Casimir inequalities for a spin-(1, ½, 3/2) Heisenberg strip with three sites, one square and four hexagons per cell

Each cell n ∈ ℤ has spins aₙ, bₙ and cₙ of lengths 1, ½ and 3/2 (ħ = 1), and

H = Σₙ [aₙ·bₙ + 2 (aₙ·cₙ + cₙ·aₙ₊₂) + bₙ·bₙ₊₁ + cₙ·cₙ₊₁].

Bound the ground-state energy per cell, e, in exact rationals by adding angular momenta.

Bounds and percentage ranges are rounded outwards (lower ends down, upper ends up). The gap and percentages come from the printed bounds.

Averaged over n, let x = ⟨aₙ·bₙ⟩, y = ⟨aₙ·cₙ + cₙ·aₙ₊₂⟩/2, z = ⟨bₙ·bₙ₊₁⟩ and u = ⟨cₙ·cₙ₊₁⟩, so that e = x + 4y + z + u. A block here is two groups of spins, with one coupling inside each and one between them. The pairs in a group of total length A add up to [A(A + 1) − Σs(s + 1)]/2, and groups of lengths A ≥ B have a scalar product in [−B(A + 1), AB]. A block's lowest level, averaged over its images under the lattice's symmetries, is a linear inequality on the means, and a linear program combines these.

Single bonds give x ≥ −1, y ≥ −5/2, z ≥ −3/4 and u ≥ −15/4, so e ≥ −1 − 10 − 3/4 − 15/4 = −31/2 = −15.5.

Blocks of three spins:
- b₂·(b₁ + a₂) ≥ −½×(3/2 + 1), so x + z ≥ −5/4 (the last optimum had −7/4).
- a₃·(c₁ + c₃) ≥ −1×(3 + 1), so y ≥ −2 (was −5/2).
- c₂·(c₁ + c₃) ≥ −3/2×(3 + 1), so u ≥ −3 (was −15/4).
Then e = (x + z) + 4y + u ≥ −5/4 − 8 − 3 = −49/4 = −12.25. An optimal point is x = −1, y = −2, z = −1/4, u = −3.

Blocks of four spins:
- a₃·(c₁ + b₃ + c₃) ≥ −1×(7/2 + 1), so x + 2y ≥ −9/2 (was −5).
- b₂·(b₁ + a₂ + b₃) ≥ −½×(2 + 1), so x + 2z ≥ −3/2.
- c₂·(c₁ + a₂ + c₃) ≥ −3/2×(4 + 1), so y + 2u ≥ −15/2 (was −8).
Then e = (1/2)(x + 2y) + (1/2)(x + 2z) + (5/2)y + (1/2)(y + 2u) ≥ −9/4 − 3/4 − 5 − 15/4 = −47/4 = −11.75. An optimal point is x = −1/2, y = −2, z = −1/2, u = −11/4.

Blocks of five spins:
- c₂·(c₁ + a₂ + c₃ + a₄) ≥ −3/2×(5 + 1), so y + u ≥ −9/2 (was −19/4).
Then e = (1/2)(x + 2y) + (1/2)(x + 2z) + 2y + (y + u) ≥ −9/4 − 3/4 − 4 − 9/2 = −23/2 = −11.5. An optimal point is x = −1/2, y = −2, z = −1/2, u = −5/2. Such blocks of six gain nothing in x, y, z and u alone.

All two-group blocks of up to six among nine consecutive spins (ordered a₁, b₁, c₁, a₂, …), with 18 unknowns, stay at −23/2.

From above, take products of blocks in which two groups at full length are coupled to their least total spin. The projection theorem gives the moments, and a bond between blocks has their product. Periods of 1, 2 and 3 cells were searched.
- Single spins, repeated every two cells: point a₁, b₂, c₂ up and b₁, c₁, a₂ down. Then x = −1/2, y = −3/2, z = −1/4 and u = −9/4, so e ≤ −9.
- Pairs: nothing lower was found.
- Up to five spins: nothing lower was found.

Numerically, weighted clusters of 8 spins certify e ≥ −11.302 (0.2 s for the best cluster tried), and a matrix-product state of bond dimension 32 certifies e ≤ −10.620 (2 s). The gap between the rational bounds −23/2 and −9 is 2.50, about 24% of |e| ≈ 10.620. By the numerical bounds, the rational lower bound's own error is 7 to 36% of that gap.

The matrix-product state has x = −0.535, y = −1.840, z = −0.373 and u = −2.354 (uncertified). Its excess over −23/2, which includes its own error, is the sum of each inequality's slack times its multiplier:

inequality | slack | multiplier | product
x + 2y ≥ −9/2 | 0.285 | 1/2 | 0.143
x + 2z ≥ −3/2 | 0.219 | 1/2 | 0.110
y ≥ −2 | 0.160 | 2 | 0.320
y + u ≥ −9/2 | 0.306 | 1 | 0.306

These products, from the rounded means, add up to 0.879.

With coupling J on the x, z and u bonds, e = Jx + 4y + Jz + Ju. The inequalities above give:

J | optimal x, y, z, u | e ≥
0 to 2 | −1/2, −2, −1/2, −5/2 | −8 − (7/2)J
2 to 4 | −1, −7/4, −1/4, −11/4 | −7 − 4J
4 to 8 | −1, −3/2, −1/4, −3 | −6 − (17/4)J